Is there a gap in a chain of 4 species with biased exchange?

Each site of an infinite chain has the states |0⟩, |1⟩, |2⟩, |3⟩, and H = Σhᵢ, where hᵢ acts on 2 consecutive sites as P₁ + P₂ + P₃ + (1/4)P₄, with orthogonal projectors on
P₁: 2|02⟩ − 3|20⟩
P₂: |03⟩ − 4|30⟩
P₃: |12⟩ − 2|21⟩
P₄: the span of |11⟩, |22⟩, |33⟩
Bound Δ, the infimum of the positive spectrum over all finite defects and domain walls between zero-energy states.

All bounds are rounded outwards (lower ones down, upper ones up). The percentage width comes from the printed bounds, as does the percentage after “at least”, which is rounded down.

The moves conserve the counts N(1), N(2) and N(3). Up to period 3, the repeating patterns on which no term acts are 0, 01, 13, 23 and 001.

Upper bounds. H maps a finite defect in such patterns only to other shapes and positions of it, and any positive level among these is at least Δ (z is the Bloch phase per step, tried at ±1). A search of hundreds of defects for low levels gave these examples:
- …000 1031 000… and …000 1301 000… form a closed class, which stays in place. On it 17H = [[1,−4], [−4,16]]. Here there is 1 zero mode, and the next level is 1.
- …000 3 000… only hops, in steps of 1. On it 17H = 17 − 4z − 4z⁻¹. At z = 1 this is 9/17.
- …000 2 000… only hops, in steps of 1. On it 13H = 13 − 6z − 6z⁻¹. At z = 1 this is 1/13.

On 3 sites, h₁+h₂ splits the strings on which it acts into connected classes. Those with the lowest nonzero levels are:
002 020 200: [[4,−6,0], [−6,13,−6], [0,−6,9]]/13, eigenvalues 0, 7/13, 19/13
011 (and 9 more with this spectrum): 1/4
012 021 201: [[13,−26,0], [−26,72,−30], [0,−30,45]]/65, characteristic polynomial x(65x² − 130x + 49), eigenvalues 0, (65 − 4√65)/65, (65 + 4√65)/65
022 202 220: [[29,−24,0], [−24,52,−24], [0,−24,49]]/52, characteristic polynomial 2704x³ − 6760x² + 4325x − 557, eigenvalues 0.172, 0.770, 1.56
032 302 320: [[13,−52,0], [−52,276,−102], [0,−102,153]]/221, characteristic polynomial x(221x² − 442x + 157), eigenvalues 0, 0.462, 1.54
033 303 330: [[21,−16,0], [−16,68,−16], [0,−16,81]]/68, characteristic polynomial 4624x³ − 11560x² + 8125x − 1317, eigenvalues 0.231, 0.902, 1.37
102 120 210: [[20,−30,0], [−30,58,−26], [0,−26,52]]/65, characteristic polynomial x(65x² − 130x + 56), eigenvalues 0, (65 − 3√65)/65, (65 + 3√65)/65
111 (and 2 more with this spectrum): 1/2
112 121 211 (and 1 more with this spectrum): [[9,−8,0], [−8,20,−8], [0,−8,21]]/20, characteristic polynomial 400x³ − 1000x² + 661x − 93, eigenvalues 0.192, 0.804, 1.50

A short certificate, checked exactly, is M = {h₁,h₂} + ΣᵢΣ_P aᵢ(P) g(P) Pᵢ ≥ 0, where h = Σg(P) P:
projector | g | a₁, a₂ | g − Σa
P₁ | 1 | 0.55, 0.4 | 0.05
P₂ | 1 | 0.8, 0.15 | 0.05
P₃ | 1 | 0.4, 0.55 | 0.05
P₄ | 1/4 | 0.08, 0.12 | 0.05
The anticommutators have total weight 1 at distance 1, as in H², and farther terms commute and have products ≥ 0. So the translates of M add up to at most H² − 0.05H, and Δ ≥ 0.05. On the tightest classes of connected states on which a term acts, M is
002 020 200: [[416,−1104,720], [−1104,2948,−1938], [720,−1938,1287]]/3380, eigenvalues 0, 0.00400, 1.37
003 030 300: [[51,−284,320], [−284,1728,−2368], [320,−2368,4352]]/5780, eigenvalues 0, 0.0611, 1.00
011 (and 4 more with this spectrum): 3/100
012 021 201: [[143,−446,240], [−446,1432,−810], [240,−810,495]]/1300, eigenvalues 0, 0.0271, 1.57
022 202 220: eigenvalues 0.000610, 0.281, 1.64
023 203 230: [[374,−621,240], [−621,1041,−438], [240,−438,312]]/2210, eigenvalues 0, 0.0552, 0.726
032 302 320: [[52,−288,120], [−288,1608,−684], [120,−684,306]]/1105, eigenvalues 0, 0.0122, 1.77
033 303 330: eigenvalues 0.0228, 0.439, 1.15
102 120 210: [[40,−90,60], [−90,206,−142], [60,−142,104]]/325, characteristic polynomial x(21125x² − 22750x + 392), eigenvalues 0, 0.0175, 1.06
103 130: [[3,−12], [−12,48]]/340, eigenvalues 0, 3/20
110 (and 4 more with this spectrum): 1/50
111 (and 2 more with this spectrum): 7/40
112 121 211: [[23,−40,16], [−40,84,−58], [16,−58,75]]/100, eigenvalues 0.000559, 0.314, 1.51
122 212 221: [[21,−34,16], [−34,75,−64], [16,−64,86]]/100, characteristic polynomial 20000x³ − 36400x² + 8646x − 9, eigenvalues 0.00105, 0.280, 1.54

Lower bounds. Let εₘ be the least nonzero level of m consecutive terms with open ends. Terms more than 1 apart commute, so their products are ≥ 0, and ‖h‖ ≤ 1. Squaring the block and adding its translates, as Knabe did, then gives Δ ≥ (mεₘ − 1)/(m − 1), which no length below makes positive. More flexibly, a semidefinite program makes Σᵢⱼhᵢhⱼ/(m − |i − j|) − γΣhᵢ/m + Y⊗1 − 1⊗Y ≥ 0 on the block, where Y acts on the excited states of m − 1 terms, within each class of strings that they connect. Over all translates Y cancels and only distant products are missing, so H² ≥ γH and Δ ≥ γ.
m | largest matrix | εₘ ≥ | in the class of | unknowns in Y | γ | seconds
2 | 3 | 0.1717 | 022 | 6 | 0.0769230 | 0.1
3 | 6 | 0.1372 | 0022 | – | not run | 0.07
4 | 10 | 0.1189 | 00022 | – | not run | 0.2
5 | 20 | 0.1081 | 000022 | – | not run | 0.7

What mattered at m = 2. Each version of that inequality is limited by a worst block state (uncertified), whose products at distance 0, 1, … add up to about the best γ, in units of its energy.
version | % of its energy in the leading parts of h | products by distance | γ
Y = 0 | P₁: 50, P₂: 50 | 1.000, −1.076 | none
full | P₁: 100 | 1.0000, −0.9231 | 0.0769230

So 0.0769230 ≤ Δ ≤ 1/13, a width of under 0.001% of the upper bound. The level ε₅ exceeds Δ by at least 40%.